The Neumann gap of a polyomino of 25 squares

· · A · B C D
E · F · G · H
I · J K L M N
O P Q R S T ·
U · V W · · ·
X · · · · · ·
Y · · · · · ·

With ∂ψ/∂n = 0 on the boundary of these 25 unit squares, the continuum −∇² has λ₁ = 0. Bound λ₂. Does the Payne–Weinberger bound for convex regions survive?

Bounds are rounded outwards (lower ones down, upper ones up). Widths and ratios come from the printed bounds.

Let m be the mean of ψ on a square. Over adjacent pairs, Σ(m − m′)² ≤ ∫|∇ψ|², and the variance within the squares is at most ∫|∇ψ|²/π². Adding the variances between and within them gives 1/λ₂ ≤ 1/a + 1/π², where a is the gap of the squares' graph Laplacian.

Dropping DH, JQ, LS, MT and VW leaves a tree. Join every pair of squares by its path. By Cauchy–Schwarz, 25/a is at most the largest total length of the paths through one link.

link | smaller side | sizes | each side's summed distances to it | total length
KR | ABCDFGHJKLMN | 12, 13 | 30, 36 | 12×13 + 13×30 + 12×36 = 978
QR | EIOPQUVXY | 9, 16 | 23, 46 | 9×16 + 16×23 + 9×46 = 926
KL | BCDGHLMN | 8, 17 | 16, 55 | 8×17 + 17×16 + 8×55 = 848
PQ | EIOPUXY | 7, 18 | 15, 63 | 7×18 + 18×15 + 7×63 = 837
OP | EIOUXY | 6, 19 | 9, 81 | 6×19 + 19×9 + 6×81 = 771
GL | BCDG | 4, 21 | 6, 78 | 4×21 + 21×6 + 4×78 = 522
OU | UXY | 3, 22 | 3, 103 | 3×22 + 22×3 + 3×103 = 441
BG | BCD | 3, 22 | 3, 99 | 3×22 + 22×3 + 3×99 = 429
LM | HMN | 3, 22 | 3, 82 | 3×22 + 22×3 + 3×82 = 378
JK | AFJ | 3, 22 | 3, 73 | 3×22 + 22×3 + 3×73 = 351
UX | XY | 2, 23 | 1, 125 | 2×23 + 23×1 + 2×125 = 319
BC | CD | 2, 23 | 1, 121 | 2×23 + 23×1 + 2×121 = 311
IO | EI | 2, 23 | 1, 106 | 2×23 + 23×1 + 2×106 = 281
MN | HN | 2, 23 | 1, 104 | 2×23 + 23×1 + 2×104 = 277
FJ | AF | 2, 23 | 1, 95 | 2×23 + 23×1 + 2×95 = 259
RS | ST | 2, 23 | 1, 75 | 2×23 + 23×1 + 2×75 = 219
XY | Y | 1, 24 | 0, 148 | 24 + 148 = 172
CD | D | 1, 24 | 0, 144 | 24 + 144 = 168
EI | E | 1, 24 | 0, 129 | 24 + 129 = 153
HN | H | 1, 24 | 0, 127 | 24 + 127 = 151
AF | A | 1, 24 | 0, 118 | 24 + 118 = 142
ST | T | 1, 24 | 0, 98 | 24 + 98 = 122
QV | V | 1, 24 | 0, 84 | 24 + 84 = 108
RW | W | 1, 24 | 0, 77 | 24 + 77 = 101

So a ≥ 25/978 and λ₂ ≥ 0.0254. The full Laplacian has the diagonal (1, 2, 2, 2, 1, 2, 2, 2, 2, 3, 3, 4, 3, 2, 3, 2, 4, 4, 3, 2, 2, 2, 2, 2, 1). With 0.0619 taken off it, the pivots are 0.938, 1.94, 1.42, 1.23, 0.938, 0.872, 1.13, 1.05, 0.872, 1.79, 2.38, 2.57, 2.55, 0.492, 1.79, 1.38, 2.49, 2.74, 1.70, −0.150, 1.19, 2.16, 2.96, 1.07, 4.4×10⁻⁵. Only T's is negative, so a > 0.0619 and λ₂ ≥ 0.0615. From above, try a bilinear ψ with these corner values:

  ·   ·  −2  −2 −12 −12 −13 −13
 16  16  −2  −2 −11 −11 −13 −13
 16  16  −1  −2  −7  −9 −11 −12
 15  12   3  −2  −5  −8 −10 −11
 16  13   3  −1  −4  −8  −9   ·
 19  19   0   0  −1   ·   ·   ·
 22  22   ·   ·   ·   ·   ·   ·
 23  23   ·   ·   ·   ·   ·   ·

Summed from A to Y, ∫|∇ψ|² = (0 + 6 + 16 + 0 + 0 + 4 + 64 + 16 + 60 + 94 + 106 + 52 + 30 + 12 + 60 + 544 + 124 + 60 + 76 + 16 + 144 + 46 + 52 + 54 + 6)/6 = 821/3, ∫ψ² = (144 + 4764 + 5410 + 6084 + 9216 + 112 + 3280 + 5410 + 7860 + 52 + 628 + 1918 + 3264 + 4362 + 7086 + 2434 + 82 + 354 + 1444 + 2764 + 10170 + 28 + 106 + 15156 + 18228)/36 = 27589/9 and ∫ψ = −1/2. Without its mean, ψ gives λ₂ ≤ 0.0893. On triangles of diameter h, Crouzeix–Raviart elements with Liu's correction, and conforming linear ones, give these lower and upper bounds:

h | edges | lower | upper | width/upper | time
1 | 171 | 0.0688 | 0.0891 | 23% | 9 ms
1/2 | 642 | 0.0738 | 0.0820 | 10% | 20 ms
1/4 | 2484 | 0.0760 | 0.0793 | 4.2% | 30 ms
1/8 | 9768 | 0.0769 | 0.0783 | 1.8% | 0.3 s (also bounding λ₃ to λ₆)

The farthest corners are 7 apart across and 7 in height. For a convex region, Payne and Weinberger would give λ₂ ≥ π²/98 ≥ 0.1007. Here that is false: it is 1.29 times the upper bound 0.0783, and the bilinear trial state already refutes it.